Charge transfer with four strictly correlated electrons on 11 sites of a triangular lattice

A finite lattice model has four electrons, at most one per site. Along two unit vectors at 60°, the sites are A (4,0), B (3,1), C (1,2), D (2,2), E (3,2), F (4,2), G (1,3), H (2,3), J (1,4), K (0,5), L (1,5):

      A
     B
  C D E F
   G H
    J
   K L

The screened pair energy 120 exp(−r/3)/r is rounded to w = 86, 39, 31, 19, 15, 11, 10, 6, 6 at squared distances r² = 1, 3, 4, 7, 9, 12, 13, 19, 21. For 0 ≤ x ≤ 0.9 the mean occupations are ρ = A 0.5, B 1 − x, C 0.3, D 0.5, E 0.5, F 0.3, G 0.2, H 0.1 + x, J 0.2, K 0.2, L 0.2. A plan is a mixture of configurations (lists of occupied sites) with these means, and V(x) is the least mean repulsion of any plan.

The pair energies are
   B  C  D  E  F  G  H  J  K  L
A 86 19 31 39 31 15 19 10  6  6
B    39 86 86 39 31 39 19 10 11
C       86 31 15 86 39 31 19 15
D          86 31 86 86 39 19 19
E             86 39 86 31 15 19
F                19 39 19 10 15
G                   86 86 39 31
H                      86 31 39
J                         86 86
K                            86

Lower bounds. For a potential u on the sites, let c be the least of repulsion minus summed u over the 330 configurations. Averaging over a plan gives V(x) ≥ c + Σ u_i ρ_i(x), a line of slope u_H − u_B. Each u below is optimal at the stated x, and a configuration that attains c is in brackets.
1. At x = 0, u = (104, 211, 67, 173, 173, 66, 63, 114, 38, 0, 5) has c = 300 − 555 = −255 (ABCE) and Σuρ = 508.5 − 97x, so V ≥ 253.5 − 97x.
2. At x = 0.9, u = (16, 92, 45, 151, 151, 44, 96, 186, 83, 0, 12) has c = 233 − 398 = −165 (ACEH) and Σuρ = 334.5 + 94x, so V ≥ 169.5 + 94x.
3. Lines 1 and 2 cross at x ≈ 0.44, where u = (67, 146, 45, 150, 146, 44, 88, 142, 40, 0, 4) has c = 276 − 443 = −167 (ABGH) and Σuρ = 394.8 − 4x, so V ≥ 227.8 − 4x.
4. Lines 1 and 3 cross at x ≈ 0.28, where u = (83, 189, 52, 158, 161, 52, 69, 123, 40, 0, 4) has c = 241 − 447 = −206 (ABCH) and Σuρ = 456.1 − 66x, so V ≥ 250.1 − 66x.
5. Lines 2 and 3 cross at x ≈ 0.59, where u = (20, 99, 45, 150, 146, 44, 88, 146, 44, 0, 8) has c = 233 − 357 = −124 (ACEH) and Σuρ = 326.3 + 47x, so V ≥ 202.3 + 47x.
6. Lines 1 and 4 cross at x ≈ 0.11, where u = (83, 189, 52, 157, 159, 52, 68, 120, 38, 0, 4) has c = 241 − 444 = −203 (ABCH) and Σuρ = 453.7 − 69x, so V ≥ 250.7 − 69x.
7. Lines 3 and 4 cross at x ≈ 0.36, where u = (76, 164, 50, 156, 136, 45, 85, 123, 40, 0, 4) has c = 241 − 413 = −172 (ABCH) and Σuρ = 414.6 − 41x, so V ≥ 242.6 − 41x.
8. Lines 2 and 5 cross at x ≈ 0.70, where u = (13, 93, 46, 145, 141, 38, 89, 148, 52, 0, 9) has c = 233 − 348 = −115 (ACEH) and Σuρ = 312.5 + 55x, so V ≥ 197.5 + 55x.
9. Lines 2 and 8 cross at x ≈ 0.72, where u = (12, 91, 45, 147, 143, 36, 93, 178, 79, 0, 8) has c = 233 − 378 = −145 (ACEH) and Σuρ = 320.1 + 87x, so V ≥ 175.1 + 87x.

Upper bounds. At both ends, and wherever the highest line changes, a plan attains it:
x = 0: 0.2 ABEG + 0.2 BCEL + 0.2 BDFK + 0.1 ABCE + 0.1 ABDH + 0.1 ABDJ + 0.1 BDFJ costs 0.2·296 + 0.2·201 + 0.2·195 + 0.1·300 + 0.1·347 + 0.1·271 + 0.1·233 = 253.5.
Lines 1 and 6, x = 2.8/28 = 0.1: 0.2 ABCH + 0.2 ABEG + 0.2 BDFJ + 0.1 ADEL + 0.1 BCEL + 0.1 BDEK + 0.1 BDFK costs 0.2·241 + 0.2·296 + 0.2·233 + 0.1·200 + 0.1·201 + 0.1·302 + 0.1·195 = 243.8.
Lines 6 and 4, x = 0.6/3 = 0.2: 0.2 ABCH + 0.2 BDFJ + 0.1 ABEG + 0.1 ADEK + 0.1 ADEL + 0.1 BCFH + 0.1 BDEK + 0.1 BEGL costs 0.2·241 + 0.2·233 + 0.1·296 + 0.1·196 + 0.1·200 + 0.1·210 + 0.1·302 + 0.1·217 = 236.9.
Lines 4 and 7, x = 7.5/25 = 0.3: 0.2 ADEK + 0.2 BCFH + 0.2 BEGL + 0.1 ABCH + 0.1 ABDH + 0.1 ADEJ + 0.1 BDFJ costs 0.2·196 + 0.2·210 + 0.2·217 + 0.1·241 + 0.1·347 + 0.1·236 + 0.1·233 = 230.3.
Lines 7 and 3, x = 14.8/37 = 0.4: 0.3 BCFH + 0.2 ADEJ + 0.1 ABGH + 0.1 ADEK + 0.1 ADEL + 0.1 BDHK + 0.1 BEGL costs 0.3·210 + 0.2·236 + 0.1·276 + 0.1·196 + 0.1·200 + 0.1·271 + 0.1·217 = 226.2.
Lines 3 and 5, x = 25.5/51 = 0.5: 0.2 ADEJ + 0.2 BCFH + 0.1 ACEH + 0.1 ADEL + 0.1 ADHK + 0.1 BDHK + 0.1 BEGL + 0.1 BFGH costs 0.2·236 + 0.2·210 + 0.1·233 + 0.1·200 + 0.1·192 + 0.1·271 + 0.1·217 + 0.1·253 = 225.8.
Lines 5 and 8, x = 4.8/8 = 0.6: 0.2 ACEH + 0.2 ADEJ + 0.1 ADHL + 0.1 BCFH + 0.1 BDHK + 0.1 BEGL + 0.1 BFGH + 0.1 DFHK costs 0.2·233 + 0.2·236 + 0.1·200 + 0.1·210 + 0.1·271 + 0.1·217 + 0.1·253 + 0.1·216 = 230.5.
Lines 8 and 9, x = 22.4/32 = 0.7: 0.2 ACEH + 0.2 ADEJ + 0.2 BFGH + 0.1 ADHL + 0.1 BDHK + 0.1 CEHL + 0.1 DFHK costs 0.2·233 + 0.2·236 + 0.2·253 + 0.1·200 + 0.1·271 + 0.1·229 + 0.1·216 = 236.
Lines 9 and 2, x = 5.6/7 = 0.8: 0.2 ACEH + 0.2 BFGH + 0.1 ADEJ + 0.1 ADHJ + 0.1 ADHL + 0.1 CEHL + 0.1 DEHK + 0.1 DFHK costs 0.2·233 + 0.2·253 + 0.1·236 + 0.1·271 + 0.1·200 + 0.1·229 + 0.1·323 + 0.1·216 = 244.7.
x = 0.9: 0.2 ACEH + 0.2 ADHJ + 0.2 DFHK + 0.1 AEGH + 0.1 BFGH + 0.1 CEHL + 0.1 DEHL costs 0.2·233 + 0.2·271 + 0.2·216 + 0.1·284 + 0.1·253 + 0.1·229 + 0.1·335 = 254.1.
Mixing neighbouring plans attains it in between, so V is exact throughout. Its greatest sag below its end-to-end chord is 28.03, and relative to that the largest gap was 54% with 2 lines, 18% with 3, 17% with 4, 5.3% with 5 or 6, 2.8% with 7 and 2.0% with 8.

At a kink two potentials are optimal, so their difference stops a combination of counts n from fluctuating:
x | slope | in every optimal plan
0.1 | −97 → −69 | 20n(H) + 19n(G) + 14n(JK) + 13n(L) − n(C) − 2n(D) − 7n(A) − 8n(B) = 4, and also n(EFH) = 1
0.2 | −69 → −66 | 3n(H) + 2n(EJ) + n(DG) = 3, and also n(DGH) = 1
0.3 | −66 → −41 | 16n(G) − 2n(CD) − 7n(AF) − 25n(BE) = −34, and also n(ABEF) = 2
0.4 | −41 → −4 | 19n(H) + 10n(E) + 3n(G) − n(F) − 5n(C) − 6n(D) − 9n(A) − 18n(B) = −5, and also n(EH) = 1
0.5 | −4 → 47 | 4n(HJL) − 47n(AB) = −43
0.6 | 47 → 55 | 7n(J) + n(H) − n(K) − 6n(DE) − 7n(BF) − 8n(A) = −13
0.7 | 55 → 87 | 31n(H) + 28n(J) + 5n(G) + 3n(DE) + n(K) − n(BF) = 34, and also n(HJ) = 1
0.8 | 87 → 94 | 4n(EFH) − n(G) − 3n(B) − 4n(CK) = 4, and also n(BCD) = 1
For any bias b between −4 and 47, V(x) − bx is least at x = 0.5.